Is the CCSD density matrix that of any state? ClO₂⁺ with O1–Cl–O2 at 180°, (12e, 9o)

The model geometry is C2v, with these bond lengths in Å: each Cl–O 1.43. Angle: O1–Cl–O2 121°. From there the angle O1–Cl–O2 is set to 180°. H is the Coulomb Hamiltonian of 12 electrons in the 9 natural orbitals of a ¹A₁ CASSCF/cc-pVDZ solution, with 10 inner orbitals (6 a₁, 1 b₁, 3 b₂) kept full. This finite model is defined by its integrals in double precision, and its lower bounds say nothing about the continuum.

Orbitals (C2v labels; main atomic weights):
1 (b₂): σ(Cl–O); O 2p 62%, Cl 3p 34%
2 (a₁), 3 (b₁): π(Cl–O); Cl 3p 63%, O 2p 36%
4 (a₁): σ*(Cl–O); O 2p 55%, Cl 3s 27%
5 (a₂), 6 (b₂): nonbonding π; O 2p 98%
7 (a₁), 8 (b₁): π*(Cl–O); O 2p 63%, Cl 3p 36%
9 (b₂): σ*(Cl–O); Cl 3p 53%, O 2p 27%

The determinant Φ with occupations |222222000⟩ lies at −608.3604 hartree. E is H's lowest singlet eigenvalue, in millihartree (mEh) from there, and −E will be called the correlation energy. Which positivity conditions do the CCSD moments break, and does that take the CCSD energy below E?

Energy bounds are rounded outwards (lower ones down, upper ones up), and the Hartree–Fock, MP2, CCSD and CCSD(T) energies towards E. The bounds' gaps, and the percentages that follow, come from the printed numbers.

⟨H⟩ is linear in the one- and two-electron density matrices (the moments), so its minimum under conditions that every state obeys is a lower bound, here certified in interval arithmetic. The minimizing moments are called the optimum. With annihilators a, occupations n = a†a and their total N, ⟨B†B⟩ ≥ 0 for any linear combination B of monomials aa (D), a†a† (Q) or a†a (G). For aaa (T1) or a†aa (T2), the three-electron terms cancel in ⟨B†B + BB†⟩ ≥ 0. The moments are spin-invariant, and obey the sum rules ⟨X(N − 12)⟩ = ⟨XS_z⟩ = 0 for X = 1 or a†a.

Full CI (666 ¹A₁ functions) gives a state Ψ with the leading weights |222222000⟩ 0.811, |222211110⟩ 0.040, |222220200⟩ 0.033, |222202020⟩ 0.033, |222121101⟩ 0.0095, |222112011⟩ 0.0095. Ψ proves E ≤ −277.18 and is numerically exact, so a lower bound's gap to that is its own slack. MP2, CCSD (iterated from the CISD amplitudes) and CCSD(T) are floating-point values for the same H, on the restricted Hartree–Fock solution that Φ relaxes to. Its HOMO–LUMO gap is 0.49 hartree. In mEh from Φ, it lies at −4.32, MP2 at −331.98, CCSD at −247.79 and CCSD(T) at −279.62.

The CCSD moments are symmetrized matrix elements between its left (Λ) and right states. They obey the sum rules and give its energy, but since the two states differ, squares need not be positive. Like the optima, they are uncertified. In this selection, n with no arrow counts both spins, and S is an orbital's spin.
rounded mean of | Ψ | CCSD | DQG+T1+T2 | DQG
n₁ | 1.989 | 1.992 | 1.989 | 1.983
n₂, n₃ | 1.971 | 1.986 | 1.968 | 1.962
n₄ | 1.940 | 1.951 | 1.937 | 1.921
n₅, n₆ | 1.856 | 1.889 | 1.849 | 1.827
n₇, n₈ | 0.186 | 0.136 | 0.197 | 0.234
n₉ | 0.045 | 0.035 | 0.046 | 0.051
a†₈↑a†₈↓a₅↓a₅↑ | −0.183 | −0.176 | −0.185 | −0.209
a†₇↑a†₇↓a₄↓a₄↑ | −0.074 | −0.071 | −0.075 | −0.096
a†₇↑a†₇↓a₂↓a₂↑ | −0.064 | −0.052 | −0.066 | −0.083
S₅·S₈ | −0.035 | −0.024 | −0.034 | −0.025
S₄·S₉ | −0.018 | −0.014 | −0.017 | −0.013

An eigenvalue is the least value of a condition's mean square over B with coefficients of norm 1. For the CCSD moments:
condition | eigenvalue | its operator B
D | −0.00035 | 1.00 a₈↑a₇↑ + …
Q | −0.0012 | 0.68 a†₅↑a†₅↓ − 0.68 a†₆↑a†₆↓ − 0.14 a†₂↑a†₂↓ + 0.14 a†₃↑a†₃↓ − 0.12 a†₇↑a†₇↓ + …
G | −0.00098 | 0.70 a†₅↑a₈↓ + 0.70 a†₆↑a₇↓ − 0.10 a†₇↑a₆↓ − 0.10 a†₈↑a₅↓
T1 | −0.00067 | 0.49 a₇↓a₇↑a₂↑ − 0.49 a₈↓a₈↑a₂↑ − 0.49 a₈↓a₇↑a₃↑ + 0.49 a₈↑a₇↓a₃↑ + …
T2 | −0.0013 | 0.41 a†₃↓a₅↓a₅↑ + 0.31 n₈↓a₈↑ − 0.27 a†₂↓a₆↓a₅↑ + 0.24 n₉↑a₈↑ + 0.23 n₉↓a₈↑ + …

CCSD violates D, for example on orbitals 2, 3 [π(Cl–O)], 5, 6 [nonbonding π] and 7, 8 [π*(Cl–O)]. Take B₁ = a₃↑a₂↑, B₂ = a₆↑a₅↑ and B₃ = a₈↑a₇↑.
rounded mean of | Ψ | CCSD
B₁†B₁ = n₂↑n₃↑ | 0.97379 | 0.98676
B₂†B₂ = n₅↑n₆↑ | 0.86945 | 0.89196
B₃†B₃ = n₇↑n₈↑ | 0.02012 | 0.00363
B₁†B₂ = a†₂↑a†₃↑a₆↑a₅↑ | 0.00201 | 0.00180
B₁†B₃ = a†₂↑a†₃↑a₈↑a₇↑ | −0.03875 | −0.03217
B₂†B₃ = a†₅↑a†₆↑a₈↑a₇↑ | −0.07143 | −0.05118
For B = B₁ + 2B₂ + 29B₃, the last column gives ⟨B†B⟩ = 0.98676 + 4×0.89196 + 841×0.00363 + 4×0.00180 − 58×0.03217 − 116×0.05118 = −0.18811, against 10.84717 in Ψ.

CCSD violates Q, for example on orbitals 5 [nonbonding π] and 8 [π*(Cl–O)]. Take B₁ = a†₈↑a†₈↓ and B₂ = a†₅↑a†₅↓.
rounded mean of | Ψ | CCSD
B₁†B₁ = (1−n₈↑)(1−n₈↓) = 1 − n₈↑ − n₈↓ + n₈↑n₈↓ | 0.8722 | 0.9061
B₂†B₂ = (1−n₅↑)(1−n₅↓) = 1 − n₅↑ − n₅↓ + n₅↑n₅↓ | 0.0418 | 0.0337
B₁†B₂ = a₈↓a₈↑a†₅↑a†₅↓ = a†₅↑a†₅↓a₈↓a₈↑ | −0.1826 | −0.1760
In the last column the cross term's size exceeds the Cauchy–Schwarz limit √(0.9061×0.0337) = 0.1747. For B = B₁ + 5B₂, ⟨B†B⟩ = 0.9061 + 25×0.0337 − 10×0.1760 = −0.0114, against 0.0912 in Ψ.

CCSD violates G, for example on orbitals 5, 6 [nonbonding π] and 7, 8 [π*(Cl–O)]. Take B₁ = a†₈↑a₆↓, B₂ = a†₇↑a₅↓ and B₃ = a†₅↑a₇↓.
rounded mean of | Ψ | CCSD
B₁†B₁ = n₆↓(1−n₈↑) = n₆↓ − n₆↓n₈↑ | 0.8596 | 0.8882
B₂†B₂ = n₅↓(1−n₇↑) = n₅↓ − n₅↓n₇↑ | 0.8596 | 0.8882
B₃†B₃ = (1−n₅↑)n₇↓ = n₇↓ − n₅↑n₇↓ | 0.0244 | 0.0115
B₁†B₂ = a†₆↓a₈↑a†₇↑a₅↓ = −a†₆↓a†₇↑a₈↑a₅↓ | −0.0045 | −0.0051
B₁†B₃ = a†₆↓a₈↑a†₅↑a₇↓ = a†₅↑a†₆↓a₈↑a₇↓ | −0.1165 | −0.1017
B₂†B₃ = a†₅↓a₇↑a†₅↑a₇↓ = −a†₅↑a†₅↓a₇↓a₇↑ | 0.0211 | 0.0237
For B = 3B₁ − B₂ + 25B₃, the last column gives ⟨B†B⟩ = 9×0.8882 + 0.8882 + 625×0.0115 + 6×0.0051 − 150×0.1017 − 50×0.0237 = −0.3399, against 5.3430 in Ψ.

CCSD violates T1, for example on orbitals 3 [π(Cl–O)], 5, 6 [nonbonding π] and 7, 8 [π*(Cl–O)]. Take B₁ = a₆↑a₅↑a₃↑ and B₂ = a₈↑a₇↑a₃↑ (braces are anticommutators).
rounded mean of | Ψ | CCSD
{B₁†, B₁} = n₃↑n₅↑n₆↑ + (1−n₃↑)(1−n₅↑)(1−n₆↑) = 1 − n₃↑ − n₅↑ − n₆↑ + n₃↑n₅↑ + n₃↑n₆↑ + n₅↑n₆↑ | 0.85682 | 0.88471
{B₂†, B₂} = n₃↑n₇↑n₈↑ + (1−n₃↑)(1−n₇↑)(1−n₈↑) | 0.01622 | 0.00267
{B₁†, B₂} = [n₃↑ + (1−n₃↑)]a†₅↑a†₆↑a₈↑a₇↑ = a†₅↑a†₆↑a₈↑a₇↑ | −0.07143 | −0.05118
In the last column the cross term's size exceeds the Cauchy–Schwarz limit √(0.88471×0.00267) = 0.04860. For B = B₁ + 15B₂, ⟨B†B + BB†⟩ = 0.88471 + 225×0.00267 − 30×0.05118 = −0.04994, against 2.36342 in Ψ.

CCSD violates T2, for example on orbitals 2 [π(Cl–O)], 5, 6 [nonbonding π] and 7, 8 [π*(Cl–O)]. Take B₁ = a†₇↓a₅↑a₂↑, B₂ = a†₈↓a₆↑a₂↑ and B₃ = a†₅↓a₇↑a₂↑.
rounded mean of | Ψ | CCSD
{B₁†, B₁} = n₂↑n₅↑(1−n₇↓) + (1−n₂↑)(1−n₅↑)n₇↓ = n₇↓ + n₂↑n₅↑ − n₂↑n₇↓ − n₅↑n₇↓ | 0.8543 | 0.8839
{B₂†, B₂} = n₂↑n₆↑(1−n₈↓) + (1−n₂↑)(1−n₆↑)n₈↓ | 0.8506 | 0.8826
{B₃†, B₃} = n₂↑(1−n₅↓)n₇↑ + (1−n₂↑)n₅↓(1−n₇↑) | 0.0227 | 0.0118
{B₁†, B₂} = −[n₂↑ + (1−n₂↑)]a†₅↑a†₈↓a₇↓a₆↑ = −a†₅↑a†₈↓a₇↓a₆↑ | −0.0045 | −0.0051
{B₁†, B₃} = −[n₂↑ + (1−n₂↑)]a†₅↑a†₅↓a₇↓a₇↑ = −a†₅↑a†₅↓a₇↓a₇↑ | 0.0211 | 0.0237
{B₂†, B₃} = [n₂↑ + (1−n₂↑)]a†₅↓a†₆↑a₈↓a₇↑ = a†₅↓a†₆↑a₈↓a₇↑ | −0.1165 | −0.1017
For B = B₁ − 3B₂ − 25B₃, the last column gives ⟨B†B + BB†⟩ = 0.8839 + 9×0.8826 + 625×0.0118 + 6×0.0051 − 50×0.0237 − 150×0.1017 = −0.2071, against 4.1942 in Ψ.

The lower bounds L are:
conditions | L | gap over −E | seconds
DQ | −1773.51 | 540% | 0.2
DQG | −303.73 | 9.6% | 0.3
DQG+T1 | −299.32 | 8.0% | 0.7
DQG+T1+T2 | −280.93 | 1.4% | 4.8
Each comes with an identity ⟨H⟩ − L = a sum of squares, which holds for any moments that obey the sum rules. Split by condition, the certificates found give, in mEh:
certificate | moments | D | Q | G | T1 | T2 | rounding | ⟨H⟩ − L
DQ | Ψ | 143.30 | 1353.02 | – | – | – | 0.01 | 1496.33
DQ | CCSD | 134.86 | 1390.86 | – | – | – | 0.00 | 1525.72
DQG | Ψ | 1.19 | 7.74 | 17.61 | – | – | 0.01 | 26.55
DQG | CCSD | 0.94 | 9.47 | 45.53 | – | – | 0.00 | 55.94
DQG+T1 | Ψ | 0.00 | 5.55 | 12.32 | 4.26 | – | 0.01 | 22.14
DQG+T1 | CCSD | 0.00 | 5.92 | 42.67 | 2.93 | – | 0.01 | 51.53
DQG+T1+T2 | Ψ | 0.00 | 0.06 | 0.13 | 0.00 | 3.55 | 0.01 | 3.75
DQG+T1+T2 | CCSD | 0.00 | 0.13 | 0.69 | 0.00 | 32.32 | 0.00 | 33.14

CCSD is at least 29.39 mEh above E (about 11% of −E), although no state has its moments. CCSD(T) lies within the last pair of printed bounds, which do not say on which side of E it is. DQG already shows that MP2 is below E, and DQG+T1+T2 puts it at least 51.05 mEh below (about 18% of −E).